Choosing moments to bound the energy of an acyclic C₁₁H₁₃ anion in the Pariser–Parr–Pople model

The neutral parent is C₁₁H₁₃, with the SMILES [CH2]C(C(=C)C=C)=C(C=C)C=C. Its 11 carbons, numbered in that order, have one π orbital each, and the 10 bonds are 1–2–3–4, 5–6, 7–8–9, 10–11, 2–7, 3–5 and 7–10. The Hamiltonian is H = −t Σ hᵢⱼ + U Σ nᵢ↑nᵢ↓ + Σ Vᵢⱼ(nᵢ − 1)(nⱼ − 1), where hᵢⱼ = Σσ (c†ᵢσ cⱼσ + h.c.) hops along a bond. Here t = 2.4 eV and U = 8 eV. The geometry is idealized as flat, with bonds of 1.4 Å and 120° angles; 1–2–3–4, 1–2–7–10, 2–3–5–6, 2–7–8–9 and 2–7–10–11 are trans. The last sum has each pair of atoms once. At r Å apart, Vᵢⱼ is the screened form U/(2√(1 + 0.6117r²)) rounded to 0.01 eV, which at the shortest distances gives 2.70 eV at 1.40 Å, 1.87 eV at 2.42 Å and 1.66 eV at 2.80 Å.

E₀ is the lowest energy of this finite lattice model with 12 π electrons. Which of 10 families of constraints raise a lower bound on it most cheaply?

Bounds are rounded outwards (lower ones down, upper ones up), and in the table of candidates, shares between 1.5% and 2% are rounded down. Unless stated otherwise, gaps and percentages come from the printed numbers.

The Hückel levels are ±5.314, ±4.020, ±2.400 (twice), ±1.294 and 0 eV, so 12 free electrons close a shell below a gap of 1.294 eV, at a total of −30.86 eV. With the interaction, the best determinant found, which breaks spin symmetry with |n↑ − n↓| up to 0.64, gives E₀ ≤ −10.927 eV, and a Lanczos vector of spin 0 over 213,444 determinants gives E₀ ≤ −13.344 eV. Their difference, 2.417 eV, serves as the correlation energy.

A ground state makes the matrix ⟨A†B⟩ positive semidefinite for A, B in any list of operators, and has ⟨A†(Σnᵢ − 12)⟩ = 0, so the least ⟨H⟩ under these conditions is a lower bound. The first list has 1, cᵢσ, nᵢ, nᵢ↑nᵢ↓, cᵢ↑cᵢ↓, the spins Sᵢ and their adjoints. Averaging over spin rotations leaves 407 unknown moments, and the bound is −23.232 eV. No state has the optimal moments found. They make atom 3 empty, single and double with probabilities p₀ = 0.000, p₁ = 0.990 and p₂ = 0.010, for which Cauchy–Schwarz limits √(⟨h₂₃⟩² + ⟨h₃₄⟩² + ⟨h₃₅⟩²) to √(8p₁)(√p₀ + √p₂) = 0.28, yet they have √(0.748² + 1.653² + 0.829²) = 1.99.

At atom 2 the equations of motion are
  [c₂↑, H] = −2.4c₁↑ − 2.4c₃↑ − 2.4c₇↑ + 8n₂↓c₂↑ + φc₂↑,
  [n₂↓c₂↑, H] = 8n₂↓c₂↑ + φn₂↓c₂↑ − 2.4(n₂↓c₁↑ − S⁻₂c₁↓ + c†₁↓c₂↑c₂↓) − 2.4(n₂↓c₃↑ − S⁻₂c₃↓ + c†₃↓c₂↑c₂↓) − 2.4(n₂↓c₇↑ − S⁻₂c₇↓ + c†₇↓c₂↑c₂↓),
where φ = 2.7(n₁ − 1) + 2.7(n₃ − 1) + 2.7(n₇ − 1) + 1.87(n₄ − 1) + … is the potential of the other atoms.
They suggest some of these 10 candidates, each taken together with adjoints, spin-rotated images and i ↔ j:
- Hubbard operators: nᵢ↓cᵢ↑ on the 11 atoms
- hops: Σσ c†ᵢσ cⱼσ on the 10 bonds
- singlet pairs: cᵢ↑cⱼ↓ − cᵢ↓cⱼ↑ on the 10 bonds
- spin-dressed electrons: Sᶻᵢcⱼ↑ + S⁻ᵢcⱼ↓ on the 10 bonds
- pair-dressed holes: c†ⱼ↓cᵢ↑cᵢ↓ on the 10 bonds
- electron triples: cᵢ↑cᵢ↓cⱼ↑ on the 10 bonds
- spin twists: Sᵢ×Sⱼ on the 10 bonds
- distant charge dressings: nᵢcₖ↑ on the 12 pairs i, k two bonds apart
- distant pair dressings: c†ₖ↓cᵢ↑cᵢ↓ on the 12 pairs i, k two bonds apart
- two-site density matrices: ρ ⪰ 0 on the 10 bonds

Each round tries every candidate left. The table gives the share of the remaining gap that it closes, and in brackets the moments that it adds. Of those that close at least 2% and a third of the round's largest share, the best per added moment is kept. A row ends when its family is kept. We stop after six rounds. Figures for sets whose bounds aren't printed use unrounded values.

candidate | round 1 | round 2 | round 3 | round 4 | round 5 | round 6
Hubbard operators | 74% (165) | 62% (135)
hops | 40% (290) | 22% (270) | 15% (270)
singlet pairs | 42% (155) | 13% (135) | 0% (135) | <0.1% (135) | 6% (123) | 4% (99)
spin-dressed electrons | 0% (378) | 44% (348) | 29% (528) | 47% (528)
pair-dressed holes | 54% (356) | 24% (336) | 6% (516) | 10% (504) | 27% (768)
electron triples | <0.1% (236) | 0.3% (216) | 0% (216) | 0% (216) | 3% (192) | 7% (132)
spin twists | 0% (45) | 5% (45) | 0% (45) | 7% (45) | 2% (45) | 0.3% (45)
distant charge dressings | 1% (490) | 1.5% (490) | 12% (652) | 12% (600) | 8% (995) | 11% (1338)
distant pair dressings | 1.5% (464) | 1% (464) | 5% (656) | 6% (656) | 8% (999) | 12% (1279)
two-site density matrices | 46% (30)

round | added | moments | largest block | seconds for the kept set | E₀ ≥ | gap/correlation energy
1 | two-site density matrices | 437 | 22 | 0.2 | −18.673 | 220%
2 | Hubbard operators | 572 | 22 | 0.3 | −15.385 | 84%
3 | hops | 842 | 42 | 0.8 | −15.089 | 72%
4 | spin-dressed electrons | 1370 | 42 | 2.0 | −14.262 | 38%
5 | pair-dressed holes | 2138 | 62 | 5.1 | −14.017 | 28%
6 | electron triples | 2270 | 62 | 6.0 | −13.970 | 26%

The spin-dressed electrons work together with the two-site density matrices: they raise the bound by under 0.001 eV in round 1, but by 2.327 eV in round 2. Once the two-site density matrices are in, the gain from pair-dressed holes falls from 5.296 eV to 1.293 eV. Leaving one family out of the final set multiplies its gap by 1.02 (two-site density matrices), 1.28 (Hubbard operators), 1.82 (hops), 2.3 (spin-dressed electrons), 1.43 (pair-dressed holes) and 1.08 (electron triples).

Here are some uncertified moments of the optima found, beside the trial state's. Spin correlations are left out where the energy needn't fix them yet.

moment | round 1 | round 2 | round 6 | trial state
⟨n₁⟩ | 1.165 | 1.113 | 1.143 | 1.176
⟨n₂⟩ | 1.064 | 1.066 | 1.070 | 1.064
⟨n₃⟩ | 1.053 | 1.078 | 1.051 | 0.999
⟨n₄⟩ | 1.113 | 1.108 | 1.093 | 1.034
⟨n₅⟩ | 1.017 | 1.048 | 1.025 | 0.992
⟨n₁↑n₁↓⟩ | 0.205 | 0.169 | 0.203 | 0.242
⟨n₂↑n₂↓⟩ | 0.140 | 0.217 | 0.220 | 0.225
⟨n₃↑n₃↓⟩ | 0.110 | 0.226 | 0.204 | 0.173
⟨n₄↑n₄↓⟩ | 0.148 | 0.161 | 0.170 | 0.148
⟨n₅↑n₅↓⟩ | 0.108 | 0.190 | 0.171 | 0.150
⟨h₁₂⟩ | 1.317 | 1.367 | 1.327 | 1.377
⟨h₂₃⟩ | 0.971 | 0.826 | 0.808 | 0.703
⟨h₂₇⟩ | 0.960 | 0.895 | 0.896 | 0.922
⟨h₃₄⟩ | 1.201 | 1.322 | 1.346 | 1.496
⟨h₃₅⟩ | 1.223 | 0.961 | 0.877 | 0.744
⟨S₁·S₂⟩ | – | – | −0.311 | −0.312
⟨S₂·S₃⟩ | – | – | −0.130 | −0.074
⟨S₂·S₇⟩ | – | – | −0.125 | −0.102
⟨S₃·S₄⟩ | – | – | −0.331 | −0.401

The mean occupations per one-electron orbital, each rounded on its own, are:

level | round 1 | round 2 | round 6 | trial state
−5.314 | 1.989 | 1.982 | 1.962 | 1.964
−4.020 | 1.932 | 1.980 | 1.944 | 1.939
−2.400 | 1.991 | 1.924 | 1.907 | 1.910
−1.294 | 1.947 | 1.844 | 1.856 | 1.824
0.000 | 1.826 | 1.528 | 1.637 | 1.873
1.294 | 0.201 | 0.526 | 0.393 | 0.208
2.400 | 0.020 | 0.119 | 0.138 | 0.125
4.020 | 0.043 | 0.035 | 0.071 | 0.071
5.314 | 0.040 | 0.021 | 0.049 | 0.051

With the multipliers checked in interval arithmetic, the families kept give −13.970 ≤ E₀ ≤ −13.344 eV. For the plain Hubbard model on the same graph, in units of t, here is the bracket with the first list and Hubbard operators, and the share of it that one more family closes.

model | Hubbard, U = 1t | Hubbard, U = 2t | Hubbard, U = 4t
E₀ ≤ | −9.786 | −7.168 | −2.997
E₀ ≥ | −9.970 | −7.683 | −4.035
hops | 0% | 0% | 0%
singlet pairs | 0% | 0% | 0%
spin-dressed electrons | 64% | 58% | 54%
pair-dressed holes | 17% | 11% | 9%
electron triples | 0% | 0% | 0%
spin twists | 0% | 0% | 0%
distant charge dressings | 18% | 13% | 9%
distant pair dressings | 13% | 9% | 6%
two-site density matrices | 5% | 8% | 15%